Anticommutation bounds for the XYZ model on a pair of butterflies linked at the bodies

With Pauli matrices X, Y, Z on 8 sites, H is the sum of
XᵢXⱼ + 2YᵢYⱼ + 4ZᵢZⱼ on i–j = 1–2, 1–3, 1–4, 1–5, 2–3, 2–4, 2–6, 5–6, 5–7, 5–8, 6–7, 6–8
Bound its lowest eigenvalue E₀.

Bounds, including those on the stars' eigenvalues, are rounded outwards (lower ones down, upper ones up). Percentages come from the printed bounds.

The 36 terms alone give E₀ ≥ −12×1 − 12×2 − 12×4 = −84. If strings P anticommute in pairs, (Σ cP)² = Σ c². Split H into such groups, and add up their minima:
  X₁X₂ + 2Y₁Y₃ + 4Z₁Z₄ ≥ −√21
  2Y₁Y₂ + 4Z₁Z₃ + X₁X₄ ≥ −√21
  4Z₁Z₂ + 2Y₂Y₃ + X₂X₄ ≥ −√21
  X₁X₃ + 2Y₁Y₄ + 4Z₁Z₅ ≥ −√21
  X₁X₅ + 4Z₅Z₇ + 2Y₅Y₈ ≥ −√21
  2Y₁Y₅ + X₅X₇ + 4Z₅Z₈ ≥ −√21
  X₂X₃ + 4Z₂Z₄ + 2Y₂Y₆ ≥ −√21
  4Z₂Z₃ + 2Y₂Y₄ + X₂X₆ ≥ −√21
  4Z₂Z₆ + 2Y₆Y₇ + X₆X₈ ≥ −√21
  X₅X₆ + 4Z₆Z₇ + 2Y₆Y₈ ≥ −√21
  2Y₅Y₆ + X₅X₈ + 4Z₆Z₈ ≥ −√21
  4Z₅Z₆ + 2Y₅Y₇ + X₆X₇ ≥ −√21
So E₀ ≥ −12×√21 ≥ −54.991.

Or split H into stars, each with half of each of one site's bonds. Their lowest eigenvalues are at least −8.723 for {1,2,5,6} and −4.925 for {3,4,7,8}, so E₀ ≥ −54.592.

From above, take a stabilizer state with Z₁Z₃ = Z₁Z₄ = Z₁Z₅ = Z₂Z₃ = Z₂Z₆ = Z₅Z₇ = Z₅Z₈ = −1. Then Z₂Z₄ = Z₁Z₃·Z₁Z₄·Z₂Z₃ = −1, Z₆Z₇ = Z₁Z₃·Z₁Z₅·Z₂Z₃·Z₂Z₆·Z₅Z₇ = −1, Z₆Z₈ = Z₁Z₃·Z₁Z₅·Z₂Z₃·Z₂Z₆·Z₅Z₈ = −1, Z₁Z₂ = Z₁Z₃·Z₂Z₃ = +1 (frustrated) and Z₅Z₆ = Z₁Z₃·Z₁Z₅·Z₂Z₃·Z₂Z₆ = +1 (frustrated). The other 24 terms average 0, as each anticommutes with one of these (X₁X₂ with Z₁Z₃, Y₁Y₂ with Z₁Z₃, X₁X₃ with Z₁Z₄, Y₁Y₃ with Z₁Z₄, X₁X₄ with Z₁Z₃, Y₁Y₄ with Z₁Z₃, X₁X₅ with Z₁Z₃, Y₁Y₅ with Z₁Z₃, …). So E₀ ≤ −10×4 + 2×4 = −32.

Diagonalization certifies −37.51034 ≤ E₀ ≤ −37.51033. Relative to that upper bound, the groups are 47% off, the stars 46% and the stabilizer state 15%. A moment bound minimizes ⟨H⟩ requiring only ⟨O†O⟩ ≥ 0, for O in the span of 1 and:
  the 24 single Paulis (21 moments after symmetry): E₀ ≥ −56.001, 49% off
  the 36 terms, knowing only which anticommute (Lovász): E₀ ≥ −54.991, 47% off
  the terms, with their true products (63 moments): E₀ ≥ −39.094, 4.2% off
  + all strings on a site or bond (117 moments, 0.1 s): E₀ ≥ −38.264, 2.0% off
  + products of touching terms (309 moments, 1 s): E₀ ≥ −37.5104, <0.001% off
  + products of any two terms (588 moments, 42 s): E₀ ≥ −37.5104, <0.001% off

Uncertified means of each type of term:
term | Lovász | last relaxation | a ground state
XX | −0.218 | −0.285 | −0.285
YY | −0.436 | −0.302 | −0.302
ZZ | −0.873 | −0.559 | −0.559